Two electrons in a prolate quantum dot

Two electrons in a trap with frequencies 1.8, 1.8 and 1 have the relative Hamiltonian H = p² + ¼[3.24(x² + y²) + z²] + λ/r on ℝ³, in oscillator units, with λ = 20. E₁ ≤ E₂ ≤ … are its singlet levels that are odd in z, with angular momentum 1 about that axis.

Bounds, including ρ, are rounded outwards (lower ones down, upper ones up). Gaps come from the printed numbers.

At λ = 0, the levels (i + ½) + 1.8(j + 1), with i odd and j = 1, 3, …, begin with 5.1 at (1, 1), 7.1 at (3, 1), 8.7 at (1, 3), 9.1 at (5, 1), 10.7 at (3, 3), 11.1 at (7, 1), 12.3 at (1, 5), 12.7 at (5, 3), 13.1 at (9, 1) and 14.3 at (3, 5). The tangent 20/r ≥ 30/3.53 − 10r²/3.53³ takes 0.90936 off each squared trap frequency, leaving modes 0.3011 and 1.5266. So E₁ ≥ 12.003 from 8.4986 + 1.5 × 0.3011 + 2 × 1.5266 and E₂ ≥ 12.605 from 8.4986 + 3.5 × 0.3011 + 2 × 1.5266.

Trial functions are rᵏ Y(l, m = 1) exp(−0.325r²), with θ the angle from the z axis and |l| ≤ k ≤ D. H sends rᵏ to [l(l + 1) − k(k + 1)]rᵏ⁻² + λrᵏ⁻¹ + (1.3k + 1.95)rᵏ + (0.3875 − 0.56 cos²θ)rᵏ⁺², and between l = 2, 4 and 6, cos²θ has diagonal 3/7, 37/77, 27/55 and couplings √(8/147) and √(280/4719).

Levels rise with λ, and if Eₙ₊₁ ≥ ρ, a state with mean η < ρ and variance σ² proves Eₙ ≥ η − σ²/(ρ − η). So start from E₁₀ ≥ 14.3, and raise λ while the Ritz value of E₉ (D = 28) stays under that.
λ | Ritz values just below η | η − σ²/(ρ − η) | from here on
3.5 | 11.91, 12.23, 13.60, 13.81 | 14.1565 − (1.9×10⁻⁸)/(14.3 − 14.1565) | E₉ ≥ 14.156
4 | 10.53, 12.08, 12.40, 13.78 | 13.9715 − (6.7×10⁻¹⁰)/(14.156 − 13.9715) | E₈ ≥ 13.971
4.5 | 10.50, 10.71, 12.24, 12.56 | 13.9428 − (1.1×10⁻¹⁰)/(13.971 − 13.9428) | E₇ ≥ 13.942
8.5 | 10.30, 11.85, 12.16, 13.49 | 13.8617 − (1.4×10⁻⁹)/(13.942 − 13.8617) | E₆ ≥ 13.861
9.5 | 9.15, 10.65, 12.17, 12.51 | 13.7887 − (4.0×10⁻¹⁰)/(13.861 − 13.7887) | E₅ ≥ 13.788
13 | 10.38, 11.84, 13.27 | 13.6961 − (7.1×10⁻¹¹)/(13.788 − 13.6961) | E₄ ≥ 13.696
14 | 10.71, 12.17 | 13.5782 − (8.5×10⁻¹¹)/(13.696 − 13.5782) | E₃ ≥ 13.578
18 | 11.98 | 13.4344 − (1.3×10⁻¹¹)/(13.578 − 13.4344) | E₂ ≥ 13.434

At λ = 20, take ρ = 13.434. The same inequality, Temple's, now bounds E₁ from the unrounded η and σ². E₁'s gap is relative to its Coulomb shift 7.48.
D | functions | E₁ | σ² for E₁ | gap | time
4 | 4 | [6.58, 13.20] | 1.6 | 89% | 6 ms
6 | 9 | [11.95, 12.73] | 0.55 | 10% | 8 ms
8 | 16 | [12.43, 12.61] | 0.14 | 2.4% | 10 ms
12 | 36 | [12.5739, 12.5772] | 0.0028 | 0.044% | 20 ms
16 | 64 | [12.576862, 12.576883] | 1.8×10⁻⁵ | 0.00028% | 30 ms
24 | 144 | [12.576881811, 12.576881812] | 1.5×10⁻¹⁰ | 1.3×10⁻⁸% | 90 ms
For E₁ alone, ρ = 12.605 would have served too. E₁'s trial state has weights 0.4788, 0.3973, 0.1062, 0.0159, 0.0017, 0.0001 in l = 2, 4, 6, 8, 10, 12, and under 0.0001 in each other l.